Gap of a valence-bond solid of spins 2 and 3

An infinite chain repeats the sites A, B, C, of spins 2, 2, 3. H = Σhᵢ has P(4) on AB, P(3) + P(4) + P(5) on BC and P(3) + 3P(4) + 2P(5) on CA, where P(J) projects two neighbours on total spin J. Bound the bulk gap Δ.

All bounds are rounded outwards (lower ones down, upper ones up). The percentage width comes from the printed bounds, as does the percentage after “at least”, which is rounded down.

The ground state Ω has n = 1, 3, 3 spin-½ singlets on AB, BC, CA, which caps J at 3, 2, 2, and is unique by the AKLT argument. With x = Sᵢ·Sᵢ₊₁:
AB: J = 0, 1, 2, 3, 4 has x = −6, −5, −3, 0, 4, so h = (x + 6)(x + 5)(x + 3)x/2520
BC: J = 1, 2, 3, 4, 5 has x = −8, −6, −3, 1, 6, so h = (x + 8)(x + 6)(3x² − 26x + 63)/2520
CA: J = 1, 2, 3, 4, 5 has x = −8, −6, −3, 1, 6, so h = −(x + 8)(x + 6)(x² + 20x − 201)/3780

Upper bounds. The single mode ΣuᵢSᵢᶻΩ is orthogonal to Ω. Sᵢᶻ raises a bond's total spin J by at most 1, so the bond costs K|uᵢ − uᵢ₊₁|², with K the product of the top J's probability, the mean squared matrix element and the first penalty. Correlations are ⟨SᵢᶻSⱼᶻ⟩ = (Sᵢ+1)(Sⱼ+1)/3 times −n/(n+2) for each bond between.
bond | J: probability | squared element | K | −n/(n+2)
AB | 0: 1/10, 1: 27/100, 2: 7/20, 3: 7/25 | 3 → 4: 3/7 | 3/25 | −1/3
BC | 1: 3/5, 2: 2/5 | 2 → 3: 6/5 | 12/25 | −3/5
CA | 1: 3/5, 2: 2/5 | 2 → 3: 6/5 | 12/25 | −3/5
For uᵢ = (−1)ⁱ a cell has energy 108/25 and squared norm 334/11, so Δ ≤ 594/4175. Multiplying uᵢ by 4, 4, 1 on A, B, C changes these to 792/25 and 2524/11, so Δ ≤ 0.139. Optimizing a plane wave that alters Ω's matrix-product tensors on 1, 2, 3 sites (22, 104, 614 parameters, 2 s) gives Δ ≤ 0.139, 0.110, 0.1072 at a phase per cell of π. On 2 sites, waves with Sᶻ = 0, 1, 2 give 0.110, 0.110, 0.301.

On three sites the penalized spins of the two bonds overlap by 6j symbols. The lowest sectors of h₁ + h₂ with several states in which both bonds can be penalized:
sites | total spin | bond spins | overlaps | least nonzero level
ABC | 1 | 4 × 3 | [[1/√70]] | 70E² − 140E + 69 = 0, E = (70 − √70)/70
ABC | 2 | 4 × 3,4 | [[√21/14,1/14]] | (E − 1)(98E² − 196E + 87) = 0, E = (14 − √22)/14
ABC | 3 | 4 × 3,4,5 | [[√385/35,√55/35,√5/70]] | (E − 1)²(980E² − 1960E + 627) = 0, E = (70 − √1765)/70
ABC | 4 | 4 × 3,4,5 | [[√231/21,3/7,1/√84]] | (E − 1)²(196E² − 392E + 55) = 0, E = (14 − √141)/14
BCA | 1 | 3 × 3 | [[2/5]] | 3/5
BCA | 2 | 3,4 × 3,4 | [[7/10,√21/14], [√21/14,1/14]] | 1225E⁴ − 7350E³ + 13556E² − 8499E + 1080 = 0, E = 0.1682
BCA | 3 | 3,4,5 × 3,4,5 | [[19/60,√7/4,√77/42], [√7/4,41/140,√11/70], [√77/42,√11/70,1/210]] | 0.7153
BCA | 4 | 3,4,5 × 3,4,5 | [[−7/12,√231/28,√11/6], [√231/28,87/140,3√21/70], [√11/6,3√21/70,1/30]] | 294E⁴ − 2646E³ + 8294E² − 10726E + 4775 = 0, E = 0.9902
CAB | 1 | 3 × 4 | [[1/√70]] | 70E² − 140E + 69 = 0, E = (70 − √70)/70
CAB | 2 | 3,4 × 4 | [[√21/14], [1/14]] | 98E³ − 490E² + 674E − 261 = 0, E = 0.6694
CAB | 3 | 3,4,5 × 4 | [[√385/35], [√55/35], [√5/70]] | 490E⁴ − 3430E³ + 8109E² − 7358E + 1881 = 0, E = 0.4121
CAB | 4 | 3,4,5 × 4 | [[√231/21], [3/7], [1/√84]] | 294E⁴ − 2058E³ + 4675E² − 3714E + 495 = 0, E = 0.1652
Over all sectors, listed or not, the nonzero levels are at least 0.1518 on ABC; 0.1681 on BCA; 0.1651 on CAB. As H² ≥ Σ(hᵢ + hᵢ₊₁)² − Σhᵢ², and h² is at most its largest weight times h, H² ≥ γH holds with γ, set by CA, equal to 0.1681 + 0.1651 − 3, which is not positive.

Lower bounds. Let εₘ be the least nonzero level of m consecutive terms with open ends. Terms more than 1 apart commute, so their products are ≥ 0, and ‖h‖ ≤ 3. Squaring the block and adding its translates, as Knabe did, then gives Δ ≥ (mεₘ − 3)/(m − 1), which no length below makes positive. More flexibly, a semidefinite program makes Σᵢⱼhᵢhⱼ/(m − |i − j|) − γΣhᵢ/m + Y⊗1 − 1⊗Y ≥ 0 on the block, where Y acts on the excited states of m − 1 terms, within each total spin. Over all translates Y cancels and only distant products are missing, so H² ≥ γH and Δ ≥ γ.
m | largest matrix | εₘ ≥ | its total spin and sites | unknowns in Y | γ | seconds
2 | 5 | 0.1518 | 4, ABC | 7 | fails (≈ −0.72) | 0.07
3 | 22 | 0.1423 | 2, ABCA | 126 | fails (≈ −0.018) | 0.3
4 | 97 | 0.1230 | 4, ABCAB | 2688 | 0.0982 | 8
5 | 433 | 0.1271 | 1, ABCABC | – | not run | 2

What mattered at m = 4. Each version of that inequality is limited by a worst block state (uncertified), whose products at distance 0, 1, … add up to about the best γ, in units of its energy. With Y = 0 it has 14, 36, 35, 15% of its energy on successive terms, whereas Y forces equal shares, on average over where the block starts.
version | % of its energy in the leading parts of h | products by distance | γ
Y = 0 | CA(3): 33, BC(3): 32, AB(4): 29, BC(4): 4, the rest: 2 | 1.040, −1.333, 0.186, 0.002 | none
no products beyond distance 1 | AB(4): 31, CA(3): 30, BC(3): 29, BC(4): 6, the rest: 4 | 1.070, −1.272 | none
full | CA(3): 34, BC(3): 33, AB(4): 28, BC(4): 3, the rest: 2 | 1.0318, −1.0890, 0.1515, 0.0040 | 0.0982

So 0.0982 ≤ Δ ≤ 0.1072, a width of 8.4% of the upper bound. The bound from the best explicit u above is too high by at least 29%.